Ground-state bootstrap of a soft mode with two components

On the whole of ℝ², with ħ = 1, H = ½(p_x² + p_y²) + V and
  V = (x² + y²) − 0.5(x² + y²)² + x²y² + 0.5(x² + y²)³.
Bound the ground energy E₀ on both sides.

Bounds, including derived ones, are rounded outwards (lower ones down, upper ones up). Widths and growth factors come from the printed numbers, and keep two significant digits.

Expanded, V = 0.5x⁶ + 1.5x⁴y² + 1.5x²y⁴ + 0.5y⁶ − 0.5x⁴ − 0.5y⁴ + x² + y². The ground state is invariant under y → −y, x → −x and (x, y) → (y, x). The partial derivatives of V are
  V_x = 3x⁵ + 6x³y² + 3xy⁴ − 2x³ + 2x
  V_y = 3x⁴y + 6x²y³ + 3y⁵ − 2y³ + 2y
Stationarity, ⟨[H, O]⟩ = 0, gives
  O = xp_x: ⟨p_x²⟩ = 3⟨x⁶⟩ + 6⟨x⁴y²⟩ + 3⟨x²y⁴⟩ − 2⟨x⁴⟩ + 2⟨x²⟩
So E₀ = ⟨ε⟩, with ε = 2x⁶ + 6x⁴y² + 6x²y⁴ + 2y⁶ − 1.5x⁴ − 1.5y⁴ + 2x² + 2y².

Every state has ⟨O†O⟩ ≥ 0, and the ground state also has ⟨O†[H, O]⟩ ≥ 0, as O cannot lower its energy. For O = ∂_x + W, with a polynomial W, these are ⟨P⟩ ≥ 0 and ⟨N⟩ ≥ 0, where
  P = xV_x + W² − W_x, N = ½V_xx − 2WV_x + 0.5|∇W|², and likewise in the other variables.

From below:
  O = ∂_x + 1.6x + 0.28x³ + 0.54xy²: P₁ = 3.0784x⁶ + 6.3024x⁴y² + 3.2916x²y⁴ − 1.104x⁴ + 1.728x²y² + 3.72x² − 0.54y² − 1.6
  O = ∂_y + 1.6y + 0.54x²y + 0.28y³: P₂ = 3.2916x⁴y² + 6.3024x²y⁴ + 3.0784y⁶ + 1.728x²y² − 1.104y⁴ − 0.54x² + 3.72y² − 1.6
  ε − 0.48P₁ − 0.48P₂ = 0.522368x⁶ + 1.39488x⁴y² + 1.39488x²y⁴ + 0.522368y⁶ − 0.97008x⁴ − 1.65888x²y² − 0.97008y⁴ + 0.4736x² + 0.4736y² + 1.536
This equals 1.536 + Σ vᵀGv, where the positive pivots of G's Gaussian elimination show that it is a sum of squares:
  v = (xy², x³, x), G = [0.59488, 0.39744, −0.42944; 0.39744, 0.522368, −0.48504; −0.42944, −0.48504, 0.4736], pivots ≈ 0.59, 0.26, 0.011
  v = (y³, x²y, y), G = [0.522368, 0.4, −0.48504; 0.4, 0.6, −0.4; −0.48504, −0.4, 0.4736], pivots ≈ 0.52, 0.29, 0.020
Hence E₀ ≥ 1.536.

From above:
  O = ∂_x + 2.7x: N₃ = −16.2x⁶ − 32.4x⁴y² − 16.2x²y⁴ + 18.3x⁴ + 9x²y² + 1.5y⁴ − 13.8x² + 4.645
  O = ∂_y + 2.7y: N₄ = −16.2x⁴y² − 32.4x²y⁴ − 16.2y⁶ + 1.5x⁴ + 9x²y² + 18.3y⁴ − 13.8y² + 4.645
  −ε − 0.2N₃ − 0.2N₄ = 1.24x⁶ + 3.72x⁴y² + 3.72x²y⁴ + 1.24y⁶ − 2.46x⁴ − 3.6x²y² − 2.46y⁴ + 0.76x² + 0.76y² − 1.858
This equals −2.38 + Σ vᵀGv:
  v = (y², x², 1), G = [0.366, 0.377, −0.4275; 0.377, 0.398, −0.446; −0.4275, −0.446, 0.522], pivots ≈ 0.37, 0.0097, 0.019
  v = (xy², x³, x), G = [3.72, 1.86, −2.177; 1.86, 1.24, −1.429; −2.177, −1.429, 1.652], pivots ≈ 3.7, 0.31, 0.0040
  v = (y³, y), G = [1.24, −1.413; −1.413, 1.615], pivots ≈ 1.2, 0.0049
Hence E₀ ≤ 2.38.

From above:
  O = ∂_x − 3.9x + 4.7x³ + 5.9xy²: P₅ = 25.09x⁶ + 61.46x⁴y² + 37.81x²y⁴ − 38.66x⁴ − 46.02x²y² + 3.11x² − 5.9y² + 3.9
  O = ∂_x + 2.5x + 0.1x³ − 0.1xy²: N₆ = −0.6x⁸ − 0.6x⁶y² + 0.6x⁴y⁴ + 0.6x²y⁶ − 14.6x⁶ − 30.4x⁴y² − 15x²y⁴ + 17.145x⁴ + 9.39x²y² + 1.505y⁴ − 12.25x² − 0.25y² + 4.125
  O = ∂_y − 3.9y + 5.9x²y + 4.7y³: P₇ = 37.81x⁴y² + 61.46x²y⁴ + 25.09y⁶ − 46.02x²y² − 38.66y⁴ − 5.9x² + 3.11y² + 3.9
  O = ∂_y + 2.5y − 0.1x²y + 0.1y³: N₈ = 0.6x⁶y² + 0.6x⁴y⁴ − 0.6x²y⁶ − 0.6y⁸ − 15x⁴y² − 30.4x²y⁴ − 14.6y⁶ + 1.505x⁴ + 9.39x²y² + 17.145y⁴ − 0.25x² − 12.25y² + 4.125
  −ε − 0.032P₅ − 0.22N₆ − 0.032P₇ − 0.22N₈ = 0.132x⁸ − 0.264x⁴y⁴ + 0.132y⁸ + 0.40912x⁶ + 0.81136x⁴y² + 0.81136x²y⁴ + 0.40912y⁶ − 1.36588x⁴ − 1.18632x²y² − 1.36588y⁴ + 0.83928x² + 0.83928y² − 2.0646
This equals −2.08 + Σ vᵀGv:
  v = (x⁴ − y⁴, y², x², 1), G = [0.132, 0.145, −0.145, 0; 0.145, 0.16412, −0.15916, −0.00086; −0.145, −0.15916, 0.16412, −0.00086; 0, −0.00086, −0.00086, 0.0154], pivots ≈ 0.13, 0.0048, 0.0048, 0.015
  v = (xy², x³, x), G = [0.13336, 0.19418, −0.217; 0.19418, 0.69912, −0.765; −0.217, −0.765, 0.841], pivots ≈ 0.13, 0.42, 0.0037
  v = (y³, x²y, y), G = [0.69912, 0.194, −0.765; 0.194, 0.133, −0.217; −0.765, −0.217, 0.841], pivots ≈ 0.70, 0.079, 0.0036
Hence E₀ ≤ 2.08.

Give weight 1 to x and y and weight 3 to each momentum. Both conditions, for all O up to a total weight, and stationarity, for products of two such O, form a semidefinite program in the moments. Its least and greatest ⟨H⟩ bound E₀, and its duals are checked exactly. The width between the bounds is relative to the zero-point energy, E₀ − min V ≈ 1.64.

constraints | free moments | lower | upper | width | seconds
⟨V⟩ with position moments only | 5 | −0.0001 | none | — | 0.03
weight 3, without ⟨O†[H, O]⟩ ≥ 0 | 5 | 1.558 | none | — | 0.04
weight 3 (12 operators) | 7 | 1.558 | 2.07 | 0.31 | 0.07
weight 4 (21 operators) | 12 | 1.616 | 1.673 | 0.035 | 0.1
weight 5 (33 operators) | 18 | 1.6395 | 1.6433 | 0.0023 | 0.1
weight 6 (51 operators) | 24 | 1.640618 | 1.64081 | 1.2×10⁻⁴ | 0.2
weight 7 (75 operators) | 33 | 1.64066558 | 1.64066586 | 1.7×10⁻⁷ | 0.4

Trial states give E₀ ≤ 1.654 (Hartree product) and E₀ ≤ 1.64066567 (44 oscillator states a variable). The bootstrap's upper bound passes the first at weight 5.

With constraints left out at weight 5, each bound's distance from the opposite end of the best interval, [1.64066558, 1.64066567], grows by the factor in brackets:

restriction | lower | upper
momenta appear in no product | 1.6322 (×7.3) | 2.02 (×140)
no O above weight 3 mixes variables | 1.620 (×18) | 1.75 (×42)
⟨O†O⟩ only without momenta | 1.13 (×440) | 1.83 (×72)
⟨O†[H, O]⟩ ≥ 0 only to weight 4, stationarity kept | 1.6395 (×1.0) | 1.659 (×7.0)
⟨O†O⟩ only to weight 4 | 1.617 (×20) | 1.671 (×12)

The same constraints bound other means. The further columns are uncertified.

mean of | certified at weight 5 | a loose optimum at weight 3, without ⟨O†[H, O]⟩ ≥ 0 | Hartree product state
x² | [0.2500, 0.2516] | 0.26 | 0.25
x²y² | [0.05558, 0.05626] | 0.065 | 0.060
x⁴ | [0.1727, 0.1743] | 0.21 | 0.16
p_x² | [1.0216, 1.0250] | 0.96 | 1.04

The covariance of x² and y² is in [−0.0078, −0.0062], so they are anticorrelated. The variance of x is at least 0.25, so the dipole sum rule makes its polarizability at least 4 × 0.25² ≥ 0.250. The harmonic approximation min V + ½Σω, with min V ≈ 0 and ω ≈ 1.41, 1.41, gives 1.41, which is provably too low.